When does a Dirac level dive? Critical couplings of the softened Coulomb field 25 ln(1 + 1/(25r))

In the continuum in three dimensions (ħ = c = 1, unit mass), the radial Dirac equations are G′ + κG/r = (1 + E − V)F and F′ − κF/r = (1 − E + V)G. Here V = −ζf, with f = 25 ln(1 + 1/(25r)). For κ = −1, 1 and −2, bound the ζ at which the lowest level reaches the lower continuum, E = −1. Errors are relative to that ζ.

Bounds are rounded outwards (lower ones down, upper ones up). Errors come from the printed numbers.

At E = −1, eliminating F leaves the form ∫[(G′ + κG/r)²/(ζf) + (2 − ζf)G²] dr, which is positive until the level dives. Completing the square with any y(r) gives ζ ≥ inf L, where L = (2 + y′ − 2κy/r)/((1 + y²)f). Setting the form to zero for a trial G, with averages in G², gives ζ ≤ (1 + √(1 + PK))/P, with P = ⟨f⟩ and K = ⟨(G′/G + κ/r)²/f⟩. From a simple start, and with coefficients from convex optimization, each step adds the term that does best and can be rounded and proved in interval arithmetic, with near ties going to the shorter formula. A few of the others, picked by rank, are compared with it, using unrounded and uncertified optima. The tables give L at a few radii, the lower bound's error, and the time to round and prove it. Errors are measured from the middle of a validated node count's interval.

Take κ = −1.
1. With y = 0.9, L = (2 + 1.8/r)/(1.81f) ≥ 1.3, tightest at r ≈ 0.13.
2. Adding ln(1 + 50r) removes 91% of the error. That gain would be 95% as large with r/(0.2 + r) and 46% with r e^(−20r). With y = 0.12 + 0.35 ln(1 + 50r), y′ + 2y/r = 0.24/r + 0.7(ln(1 + 50r)/r + 25/(1 + 50r)) and L ≥ 1.506, tightest at r ≈ 0.20.
3. Adding r/(0.1 + r) removes 83% of the error. That gain would be 90% as large with √r and 28% with r/√(0.0025 + r²). With y = 0.08 + 0.581 ln(1 + 50r) − 0.735r/(0.1 + r), y′ + 2y/r = 0.16/r + 1.162(ln(1 + 50r)/r + 25/(1 + 50r)) − 7.35(3 + 20r)/(1 + 10r)² and L ≥ 1.5221, tightest at r ≈ 0.011, 0.10 and 0.40.
4. Adding r/(0.04 + r²) removes 43% of the error. That gain would be 65% as large with √r and 20% with r/(0.5 + r). With y = 0.066 + 0.72 ln(1 + 50r) − 1.287r/(0.1 + r) + 0.0208r/(0.04 + r²), y′ + 2y/r = 0.132/r + 1.44 ln(1 + 50r)/r + 36/(1 + 50r) − 12.87(3 + 20r)/(1 + 10r)² + 0.52(3 + 25r²)/(1 + 25r²)² and L ≥ 1.5235, tightest at r ≈ 0.0079, 0.073, 0.28 and 0.59.
A node count gives 1.525346 < ζ < 1.525347.
step | L(0.01) | L(0.055) | L(0.15) | L(0.38) | L(1) | error | time
1 | 2.50 | 1.40 | 1.31 | 1.49 | 2.14 | 15% | 10 ms
2 | 1.536 | 1.522 | 1.508 | 1.525 | 1.680 | 1.3% | 80 ms
3 | 1.5224 | 1.5260 | 1.5229 | 1.5223 | 1.5523 | 0.21% | 0.2 s
4 | 1.5256 | 1.5247 | 1.5249 | 1.5237 | 1.5291 | 0.12% | 0.3 s
G = r e^(−7.2r) has P ≈ 5.95425 and K = ⟨7.2²/f⟩ ≈ 11.7958, so ζ ≤ 1.586 (4.0%). G = r^(3/2) e^(−9.4r^(1/3)) has P ≈ 5.35502 and K = ⟨(0.5/r − 47/(15r^(2/3)))²/f⟩ ≈ 9.42040, so ζ ≤ 1.52616 (0.053%).

Take κ = 1.
1. With y = −0.9, L = (2 + 1.8/r)/(1.81f) ≥ 1.3, tightest at r ≈ 0.13.
2. Adding ln(1 + 100r) removes 84% of the error. That gain would be 97% as large with 1/√r. With y = −2.1 + 0.525 ln(1 + 100r), y′ − 2y/r = 4.2/r + 1.05(50/(1 + 100r) − ln(1 + 100r)/r) and L ≥ 1.638, tightest at r ≈ 0.079.
3. Adding r/(0.000025 + r²) removes 76% of the error. That gain would be 96% as large with r/√(0.0004 + r²). With y = −1.73 + 0.423 ln(1 + 100r) − 0.0215r/(0.000025 + r²), y′ − 2y/r = 3.46/r + 0.846(50/(1 + 100r) − ln(1 + 100r)/r) + 860(1 + 120000r²)/(1 + 40000r²)² and L ≥ 1.688, tightest at r ≈ 0.047 and 0.29.
A node count gives 1.70360 < ζ < 1.70361.
step | L(0.01) | L(0.042) | L(0.11) | L(0.28) | L(0.9) | error | time
1 | 2.50 | 1.48 | 1.31 | 1.39 | 2.03 | 24% | 10 ms
2 | 2.325 | 1.679 | 1.646 | 1.668 | 1.700 | 3.9% | 70 ms
3 | 1.717 | 1.689 | 1.695 | 1.689 | 1.931 | 0.92% | 0.2 s
G = r² e^(−11r) has P ≈ 4.85547 and K = ⟨(3/r − 11)²/f⟩ ≈ 13.2326, so ζ ≤ 1.87 (9.8%). G = r² e^(−11r^(1/3)) has P ≈ 4.17537 and K = ⟨(3/r − 11/(3r^(2/3)))²/f⟩ ≈ 8.74108, so ζ ≤ 1.7061 (0.15%).

Take κ = −2.
1. With y = 0.9, L = (2 + 3.6/r)/(1.81f) ≥ 2.42, tightest at r ≈ 0.18.
2. Adding ln(1 + 10r) removes 93% of the error. That gain would be 96% as large with r/(0.2 + r). With y = 0.42 + 0.456 ln(1 + 10r), y′ + 4y/r = 1.68/r + 1.824 ln(1 + 10r)/r + 4.56/(1 + 10r) and L ≥ 2.599, tightest at r ≈ 0.11 and 0.52.
3. Adding r/√(0.0025 + r²) removes 79% of the error. That gain would be 90% as large with r/(0.0004 + r²). With y = 0.194 + 0.448 ln(1 + 10r) + 0.2274r/√(0.0025 + r²), y′ + 4y/r = 0.776/r + 1.792 ln(1 + 10r)/r + 4.48/(1 + 10r) + 22.74(1 + 320r²)/(1 + 400r²)^(3/2) and L ≥ 2.61, tightest at r ≈ 0.028, 0.12 and 0.43.
A node count gives 2.61285 < ζ < 2.61286.
step | L(0.03) | L(0.093) | L(0.2) | L(0.42) | L(1) | error | time
1 | 3.18 | 2.51 | 2.42 | 2.57 | 3.16 | 7.4% | 10 ms
2 | 2.832 | 2.601 | 2.604 | 2.601 | 2.625 | 0.53% | 60 ms
3 | 2.6105 | 2.6109 | 2.6119 | 2.6100 | 2.6439 | 0.11% | 0.2 s
G = r² e^(−10r) has P ≈ 4.45827 and K = ⟨10²/f⟩ ≈ 26.9406, so ζ ≤ 2.693 (3.1%). G = r³ e^(−16r^(1/3)) has P ≈ 4.20639 and K = ⟨(1/r − 16/(3r^(2/3)))²/f⟩ ≈ 23.5250, so ζ ≤ 2.6146 (0.067%).

The local and trial bounds alone prove that κ = −1 dives before κ = 1, and prove that κ = 1 dives before κ = −2. With ζ = Z/137, they put the critical charge for κ = −1 between 208.7 and 209.1.